A quadrilateral in the magnetic field B = 1.2

The vertices are (0, 0), (7, 6), (3, 7) and (2, 5). Bound the lowest eigenvalue λ₁ of the continuum (−i∇ − A)², with curl A = B and hard walls.

Bounds, including that on |A|, are rounded outwards (lower ones down, upper ones up). Percentages come from the printed bounds.

The flux is 1.2×16/2π = 3.06 quanta. Take A = B(0.3x − 0.5y + 1.4, 0.5x − 0.3y − 0.3).

corner | A/B | squared
(0, 0) | (1.4, −0.3) | 2.05
(7, 6) | (0.5, 1.4) | 2.21
(3, 7) | (−1.2, −0.9) | 2.25
(2, 5) | (−0.5, −0.8) | 0.89

So |A| ≤ 1.5B, and by the triangle inequality no √λₙ moves faster than 1.5 per unit of B. If the bound so carried for level n exceeds Ritz value n − 1, Lehmann–Goerisch restores tight lower bounds below n. Each step thus spends at least one level. At B = 0, where Lehmann–Goerisch starts the chain from Liu's bound on a higher level, 1.7495 ≤ λ₁ ≤ 1.7496. Each row carries one bound to the next field, checks it against the Ritz value below it, and encloses λ₁ there.

at the old B | new B | carried bound | Ritz | λ₁
λ₂₀ ≥ 21.09 | 0.04 | (√21.09 − 0.06)² ≥ 20.54 | λ₁₉ ≤ 19.94 | 1.749 to 1.750
λ₁₉ ≥ 19.73 | 0.08 | (√19.73 − 0.06)² ≥ 19.20 | λ₁₈ ≤ 18.85 | 1.750 to 1.751
λ₁₈ ≥ 18.68 | 0.11 | (√18.68 − 0.045)² ≥ 18.29 | λ₁₇ ≤ 17.98 | 1.751 to 1.752
λ₁₆ ≥ 17.56 | 0.18 | (√17.56 − 0.105)² ≥ 16.69 | λ₁₅ ≤ 16.41 | 1.755 to 1.756
λ₁₅ ≥ 16.25 | 0.25 | (√16.25 − 0.105)² ≥ 15.41 | λ₁₄ ≤ 15.29 | 1.760 to 1.761
λ₁₄ ≥ 15.13 | 0.3 | (√15.13 − 0.075)² ≥ 14.55 | λ₁₃ ≤ 14.48 | 1.765 to 1.766
λ₁₃ ≥ 14.35 | 0.34 | (√14.35 − 0.06)² ≥ 13.89 | λ₁₂ ≤ 13.78 | 1.770 to 1.771
λ₁₂ ≥ 13.67 | 0.47 | (√13.67 − 0.195)² ≥ 12.26 | λ₁₁ ≤ 12.19 | 1.789 to 1.790
λ₁₁ ≥ 12.12 | 0.51 | (√12.12 − 0.06)² ≥ 11.70 | λ₁₀ ≤ 11.58 | 1.796 to 1.797
λ₁₀ ≥ 11.54 | 0.58 | (√11.54 − 0.105)² ≥ 10.83 | λ₉ ≤ 10.77 | 1.809 to 1.810
λ₉ ≥ 10.71 | 0.7 | (√10.71 − 0.18)² ≥ 9.564 | λ₈ ≤ 9.472 | 1.837 to 1.838
λ₈ ≥ 9.456 | 0.76 | (√9.456 − 0.09)² ≥ 8.910 | λ₇ ≤ 8.803 | 1.852 to 1.853
λ₇ ≥ 8.796 | 0.91 | (√8.796 − 0.225)² ≥ 7.512 | λ₆ ≤ 7.454 | 1.896 to 1.897
λ₆ ≥ 7.445 | 1.02 | (√7.445 − 0.165)² ≥ 6.571 | λ₅ ≤ 6.489 | 1.934 to 1.935
λ₅ ≥ 6.485 | 1.13 | (√6.485 − 0.165)² ≥ 5.671 | λ₄ ≤ 5.606 | 1.975 to 1.976
λ₄ ≥ 5.603 | 1.2 | (√5.603 − 0.105)² ≥ 5.116 | λ₃ ≤ 4.327 | 2.00330 to 2.00332

After 16 steps with 556 quintic functions (4.7 s), 2.00330 ≤ λ₁ ≤ 2.00332, a width of 0.0079% of the magnetic shift, which is about 2.00332 − 1.7495 = 0.25382. Also 3.080 ≤ λ₂ ≤ 3.081 and 4.326 ≤ λ₃ ≤ 4.327. The Landau bound λ₁ ≥ B reaches 60% of λ₁, and the diamagnetic bound, which is the field-free 1.7495, reaches 87%. Uncertified, the field-free state has the position covariance C ≈ [0.471, 0.216; 0.216, 0.495], so its shift B² det C/tr C ≈ 0.278 in the best linear gauge is 1.10 times the true one.